Ground state of a quantum graph with four independent loops and one Dirichlet end

The wires are AC, AD, EG, FG, FH, HO of length 1; AB, AE, BC, BE, CF, GH of length 2. On each, the Hamiltonian is −d²/dx². At an end marked O, ψ = 0. At the vertices A to H, ψ is continuous and its outgoing slopes add up to zero. Bound the lowest level λ₁.

Bounds are rounded outwards (lower ones down, upper ones up), and the tabulated energies are rounded up. Gaps come from the printed bounds.

The total length is 18, and cutting AD or HO would isolate a part from O, so rearrangement onto an interval with one free end gives λ₁ ≥ π²/1296 ≥ 0.00761.

The torsion function w solves −w″ = 1. Its vertex values, named after the vertices, obey Σ(own − neighbour's)/ℓ = Σℓ/2, summed over a vertex's wires, of lengths ℓ:

6A − B − 2C − 2D − E = 6
−A + 3B − C − E = 6
−2A − B + 4C − F = 5
−2A + 2D = 1
−A − B + 4E − 2G = 5
−C + 5F − 2G − 2H = 4
−2E − 2F + 5G − H = 4
−2F − G + 5H = 4

So (A, B, C, D, E, F, G, H) = (22246, 22354, 21248, 22529, 20172, 15316, 16629, 9905)/566.

wire | ℓ | w, with x from the first end | maximum | ∫w | ∫w²
AB | 2 | 11123/283 + 310x/283 − x²/2 | 39.90 at x = 310/283 | 79.47 | 3157
AC | 1 | 11123/283 − 715x/566 − x²/2 | 39.30 at A | 38.51 | 1483
AD | 1 | 11123/283 + x − x²/2 | 39.80 at D | 39.64 | 1571
AE | 2 | 11123/283 − 471x/566 − x²/2 | 39.30 at A | 75.61 | 2861
BC | 2 | 11177/283 + 13x/566 − x²/2 | 39.49 at x = 13/566 | 77.70 | 3019
BE | 2 | 11177/283 − 525x/566 − x²/2 | 39.49 at B | 75.80 | 2875
CF | 2 | 10624/283 − 1200x/283 − x²/2 | 37.54 at C | 65.27 | 2148
EG | 1 | 10086/283 − 1630x/283 − x²/2 | 35.64 at E | 32.59 | 1066
FG | 1 | 7658/283 + 798x/283 − x²/2 | 29.38 at G | 28.30 | 802
FH | 1 | 7658/283 − 2564x/283 − x²/2 | 27.06 at F | 22.36 | 508
GH | 2 | 16629/566 − 1398x/283 − x²/2 | 29.38 at G | 47.55 | 1154
HO | 1 | 35/2 − 17x − x²/2 | 35/2 at H | 53/6 | 104

For a positive function, the least value of −w″/w is a lower bound (Barta), so λ₁ ≥ 1/max w ≥ 0.02506. As a trial state, w gives λ₁ ≤ ∫w/∫w² ≈ 591.6/20748, at most 0.02852.

A bound on λ₂ comes from the trace of the Green function. Between vertices it is the inverse R of the conductance matrix, and 283R has the lower triangle

A: 852
B: 742 892
C: 726 708 798
D: 852 742 726 1135
E: 648 660 600 648 732
F: 458 456 466 458 444 492
G: 499 503 483 499 527 431 553
H: 283 283 283 283 283 283 283 283

Setting ψ = 0 at all vertices lowers no level, and reduces Σ1/λₙ by T = Σℓ(Rᵤᵤ + Rᵤᵥ + Rᵥᵥ)/3 = (4972 + 2376 + 2839 + 4464 + 4796 + 4568 + 3512 + 1812 + 1476 + 1058 + 2238 + 283)/849 = 34394/849. It leaves the lowest levels π²/4 and π²/4. So 1/λ₁ ≤ T + 4/π², or λ₁ ≥ 0.02444, and 1/λ₂ ≤ T + 8/π² − 1/0.02852, or λ₂ ≥ 0.159.

With more digits, the energy of w is 591.628/20747.7 ≈ 0.0285154, and its variance is 18/20747.7 − 0.0285154² ≈ 5.44×10⁻⁵. Temple's bound is 0.0285154 − 5.44×10⁻⁵/(0.159 − 0.0285154), so λ₁ ≥ 0.02809, above Barta's 0.02506. Each further step solves −v″ = w and replaces w by v. The table gives its energy and variance, and Temple's bound both with λ₂ ≥ 0.159 and with λ₂ ≥ 0.401, which an exact count of levels proves.

step | upper | variance | lower, with 0.159 | with 0.401 | smaller gap/upper | time so far
1 | 0.028516 | 5.44×10⁻⁵ | 0.02809 | 0.02836 | 0.55% | <1 ms
2 | 0.028430163 | 1.51×10⁻⁷ | 0.02842900 | 0.02842975 | 0.0015% | 2 ms
3 | 0.028429766281 | 7.42×10⁻¹⁰ | 0.0284297605 | 0.0284297642 | 7.3×10⁻⁶% | 3 ms